The occupation of π₅ in 4-cyanopyridine from density matrices under an energy cap

4-Cyanopyridine, C₆H₄N₂, is the planar ring N–CH–CH–C(CN)–CH–CH, numbered 1 to 6 in that order, with C7–N8 on C4. The ring atoms lie on a circle in the yz plane, with z pointing from its centre to N1 and numbers increasing from +z towards +y, and outside bonds are radial. Its bonds, and their symmetric copies, are N1–C2 = 1.33, C2–C3 = 1.40, C3–C4 = 1.41, C4–C7 = 1.44, C7–N8 = 1.16 and C–H = 1.09 Å. Ĥ is the Coulomb Hamiltonian of 8 π electrons (46 more are frozen) in 8 orbitals: π₁² π₂² π₃² π₄² of Hartree–Fock (RHF) in cc-pVDZ, and the 4 virtual π combinations closest to the STO-3G space. Its rounded integrals define a finite-basis problem, not the continuum one. Energies are in mEh, with totals counted from E(RHF) = −338.448 Eh. The Fock levels are π₁ −576 (18% each on C4 and N1), π₂ −507 (35% on C7), π₃ −393 (28% on C4), π₄ −372 (26% each on C3 and C5), π₅ 141 (25% on C4), π₆ 198 (26% each on C2 and C6), π₇ 332 (31% on C7) and π₈ 450 (23% on C4). Percentages are uncertified weights of orbitals on atoms and, below, of vectors in excitations i → a of the RHF determinant (only the largest are listed).

ψ is the lowest of 924 ¹A₁ states (in C₂v), and A is the occupation of π₅, the number of electrons in that orbital. Operators are projected on these states. Enclose ⟨A⟩ in ψ by semidefinite programs over the 616 elements of the one- and two-electron density matrices, given the electron number N, the spin S and an upper bound U on the energy. Bounds are rounded outwards. Widths are taken from the printed bounds; other table entries, intermediate steps and diagnostics use unrounded values.

The one-electron matrix of A has the rounded eigenvalues 0 (×7), 1. Filling the unrounded ones from either end with 4 pairs gives A₋ = 0 ≤ A ≤ A₊ = 2. Every state has ⟨O†O⟩ ≥ 0 for O ~ aa (D), a†a† (Q) and a†a (G), and ⟨O†O + OO†⟩ ≥ 0 for aaa (T1). For O ~ a†a that keep its spin and spatial symmetry, the eigenstate ψ also obeys 16 Brillouin equations ⟨[Ĥ, O]⟩ = 0 (B) and, being the lowest, stability, ⟨[O†, [Ĥ, O]]⟩ ≥ 0 (St). So ⟨A⟩ lies between the extremes of A over all density matrices that pass these tests and have ⟨Ĥ⟩ ≤ U; no gap is needed. With U = −98.53, from full CI, verified dual solutions give these intervals, whose widths are in units of 0.0962, the distance from RHF's 0 to the uncertified true 0.0962:
conditions | largest block | seconds | energy ≥ | ⟨A⟩ | width
D and occupations ≤ 2 | 24 | 0.45 | −2015 | [A₋, A₊] | 21
DQ | 24 | 0.78 | −649 | [A₋, 1.83] | 19
DQG | 40 | 2.0 | −114 | [0.02, 0.27] | 2.6
DQG + B | 40 | 2.2 | −114 | [0.02, 0.27] | 2.6
DQG + T1 | 94 | 8.2 | −102.1 | [0.05, 0.17] | 1.2
DQG + T1 + B | 94 | 8.4 | −102.1 | [0.05, 0.17] | 1.2

B removes under 3% of the DQG width. It cannot raise the energy bound, since the relaxed set is closed under orbital rotations. T1 takes the distance from that bound to U from 15.47 to 3.57, for which a square-root law predicts a width of 0.25×√(3.57/15.47) ≈ 0.12; it is 0.12. Keeping occupations between 0 and 2, DQG + B gives [0.01, 0.35] without D, [0.02, 0.30] without Q and [0.00, 1.81] without G.

On states of this N and S, with the squares O†O sorted by O's spin, the DQG certificates read, with rounded multipliers, A − 0.02 ⪰ 0.00160(U − Ĥ) + squares, whose mean in ψ includes 37% from singlet G, 33% from triplet G and 13% from triplet D; and 0.27 − A ⪰ 0.00674(U − Ĥ) + squares, whose mean in ψ includes 37% from singlet G, 28% from triplet G and 18% from singlet D. DQG's extreme one-electron density matrices (uncertified) differ most in:
element | of A | at the minimum | in ψ | at the maximum
π₅ | 1 | 0.025 | 0.096 | 0.267
π₃ | 0 | 1.965 | 1.913 | 1.782
π₄ | 0 | 1.936 | 1.918 | 1.868
π₂–π₅ | 0 | 0.003 | 0.007 | 0.052
The minimum has |⟨[Ĥ, O]⟩| = 3.8 for the rotation of π₂ into π₅, and a violated doublet T1 condition, led by a(π₁) a(π₁) a(π₅). The maximum has |⟨[Ĥ, O]⟩| = 16 for the rotation of π₂ into π₅, and a violated doublet T1 condition, led by a(π₄) a(π₄) a(π₆).

Looser caps give these intervals, beside the extremes over genuine states under the same cap:
cap U | all ¹A₁ states (uncertified) | DQG | DQG + B | DQG + B + St
none | – | [A₋, A₊] | [A₋, A₊] | [A₋, A₊]
0 (RHF) | [0.00, 0.65] | [A₋, 0.75] | [A₋, 0.75] | [A₋, 0.75]
−90.1 (CISD) | [0.03, 0.20] | [0.01, 0.33] | [0.01, 0.32] | [0.01, 0.32]
−98.53 (full CI) | [0.0932, 0.0992] | [0.02, 0.27] | [0.02, 0.27] | [0.02, 0.27]